The ground-state spin of Cr₇V₂ as a 9-site fragment of the face-centred cubic lattice

Sites 1, 2, 4, 5, 7, 8, 9 are Cr³⁺ (s = 3/2); sites 3, 6 are V⁴⁺ (s = 1/2). H = Σ J Sᵢ·Sⱼ over 15 bonds (model values, cm⁻¹):
J = 200 on 3–6
J = 20 on 3–8, 6–8
J = 16 on 1–2, 1–5, 1–7, 2–4, 2–5, 2–7, 5–7, 5–9
J = 10 on 1–3, 1–6, 3–7, 6–7
Without diagonalizing, which total spin from 1/2 to 23/2 has the least energy E(S)? M is the total Sᶻ.

Bounds are rounded outwards (lower ones down, upper ones up). Differences and the percentage come from the printed bounds.

Lieb–Mattis fails on the loop 1–2–5–1, with its 3 antiferromagnetic bonds. A best collinear state turns 2, 3, 5 down and frustrates 1–6, 1–7, 2–5, 6–7, 6–8, for an energy −398 + 2×102 = −194 and |M| = 9/2. Others tie with it at |M| = 3/2.

S(A) sums the spins on the sites A, and a ⊗ b → c gives the sizes of two spins and of their sum. In a coupled state Sᵢ acts as gᵢS(A) (projection theorem), with g = 1 at first. Joining A to B adds the energy K times the product S(A)·S(B), where K = Σ J gᵢgⱼ over the bonds between them:
  Align S(2,9) to 3: g = 1/2.
  Align S(4,5) to 3: g = 1/2.
  S₁ with S₇, 3/2 ⊗ 3/2 → 0: product (0 − 3.75 − 3.75)/2 = −3.75, K = 16, energy −60.
  S₃ with S₆, 1/2 ⊗ 1/2 → 0: product (0 − 0.75 − 0.75)/2 = −0.75, K = 200, energy −150.
  S(2,9) with S(4,5), 3 ⊗ 3 → 0: product (0 − 12 − 12)/2 = −12, K = 3×16×(1/2)×(1/2) = 12, energy −144.
So min E ≤ −60 − 150 − 144 = −354, with S = 3/2 carried by S₈. A matrix-product state certifies E(3/2) ≤ −356.89. Any sector with a lower bound above that is out.

Split H − 60M into solvable pieces, whose minima add up to a lower bound. M′ is a piece's own M:
  (123/13) S₂·S₄ − (246/13)M′ is least at 3/2 ⊗ 3/2 → 1: (123/13)×(−11/4) − (246/13)×1 = −2337/52; likewise S₅·S₉
  (2114/13) S₃·S₆ is least at 1/2 ⊗ 1/2 → 0: (2114/13)×(−3/4) = −3171/26
  (34/13) S₂·S(1,4) − (93/13)M′ is least at 3/2 ⊗ 3 → 5/2: (34/13)×(−7/2) − (93/13)×(5/2) = −703/26; likewise S₂·S(4,7), S₅·S(1,9) and S₅·S(7,9)
  (17/13) S₂·S(4,5) is least at 3/2 ⊗ 3 → 3/2: (17/13)×(−6) = −102/13; likewise S₅·S(2,9)
  (48/13) S(1,3,6)² − (144/13)M′ is least at spin 1/2: (48/13)×(3/4) − (144/13)×(1/2) = −36/13; likewise S(3,6,7)²
  10 S(3,6,8)² − 30M′ is least at spin 1/2: 10×(3/4) − 30×(1/2) = −15/2
  (87/13) S(1,2,5,7)² − (348/13)M′ is least at spin 1: (87/13)×2 − (348/13)×1 = −174/13
  (17/13) S(1,3,6,7)² − (102/13)M′ is least at spin 2: (17/13)×6 − (102/13)×2 = −102/13
Bonds in several pieces get their full J: 174/13 + 34/13 = 16 on 1–2, 1–7; 96/13 + 34/13 = 10 on 1–3; 123/13 + 2×34/13 + 17/13 = 16 on 2–4; 174/13 + 2×17/13 = 16 on 2–5; 2114/13 + 20 + 2×96/13 + 34/13 = 200 on 3–6 (and bonds equivalent by symmetry). The pieces' fields total 348/13 + 144/13 + 102/13 + 2×93/13 = 60 on 1, 7; 348/13 + 246/13 + 2×93/13 = 60 on 2, 5; 30 + 2×144/13 + 102/13 = 60 on 3, 6; 246/13 + 2×93/13 = 432/13 on 4, 9; 30 on 8. The field missing on single spins costs at most 2×(348/13)×(3/2) + 30×(3/2) = 1629/13. Subtract the squares' s(s+1) terms, 5289/26. The sum is −2×2337/52 − 3171/26 − 4×703/26 − 2×102/13 − 2×36/13 − 15/2 − 174/13 − 102/13 − 1629/13 − 5289/26 = −9083/13, so at M = S, E(S) ≥ −9083/13 + 60S. That reaches −356.89 at S ≈ 5.70, and excludes S ≥ 13/2.

A moment bound minimizes ⟨H⟩ requiring only ⟨O†O⟩ ≥ 0 for spin polynomials O of a given degree (at degree 3, scalars and vectors on connected sites), and that S² acts as S(S+1) in the moments used. Optimality adds two facts about a sector's lowest state: ⟨[H, Sᵢ·Sⱼ×Sₖ]⟩ = 0, and ⟨[O, [H, O]]⟩ ≥ 0 for O = Σ c Sᵢ·Sⱼ. Certified bounds on E(S) (costs are for S = 3/2), with a dash where one wasn't run:
S | multiplets | degree 1 (15 moments, <0.1 s) ≥ | degree 2 (179, 0.1 s) ≥ | + optimality (179, 0.2 s) ≥ | + degree 3 (528, 0.6 s) ≥ | trial ≤
1/2 | 784 | −392.34 | −356.46 | −355.95 | −353.99 | −353.16
3/2 | 1364 | −394.48 | −357.19 | −357.19 | −356.91 | −356.89
5/2 | 1616 | −397.08 | −356.49 | −356.17 | −354.41 | −353.16
7/2 | 1541 | −400.10 | −354.21 | – | – | –
9/2 | 1240 | −403.46 | −346.67 | – | – | –
11/2 | 854 | −396.32 | −314.12 | – | – | –
The spins not listed are already excluded.

Degree 1 removes none; degree 2 removes S = 1/2 and 5/2 to 11/2. E(3/2) is enclosed to 0.02 cm⁻¹ (0.0056% of 356.89). So the ground state has S = 3/2. The lowest level of another spin lies between −354.41 + 356.89 = 2.48 and −353.16 + 356.91 = 3.75 cm⁻¹ higher.

Uncertified mean ⟨Sᶻᵢ⟩ at M = S = 3/2 in the last relaxation (trial state in brackets): 0.00 (0.00) on {1,7}, 0.00 (0.00) on {2,5}, 0.00 (0.00) on {3,6}, 0.00 (0.00) on {4,9}, 1.50 (1.50) on {8}.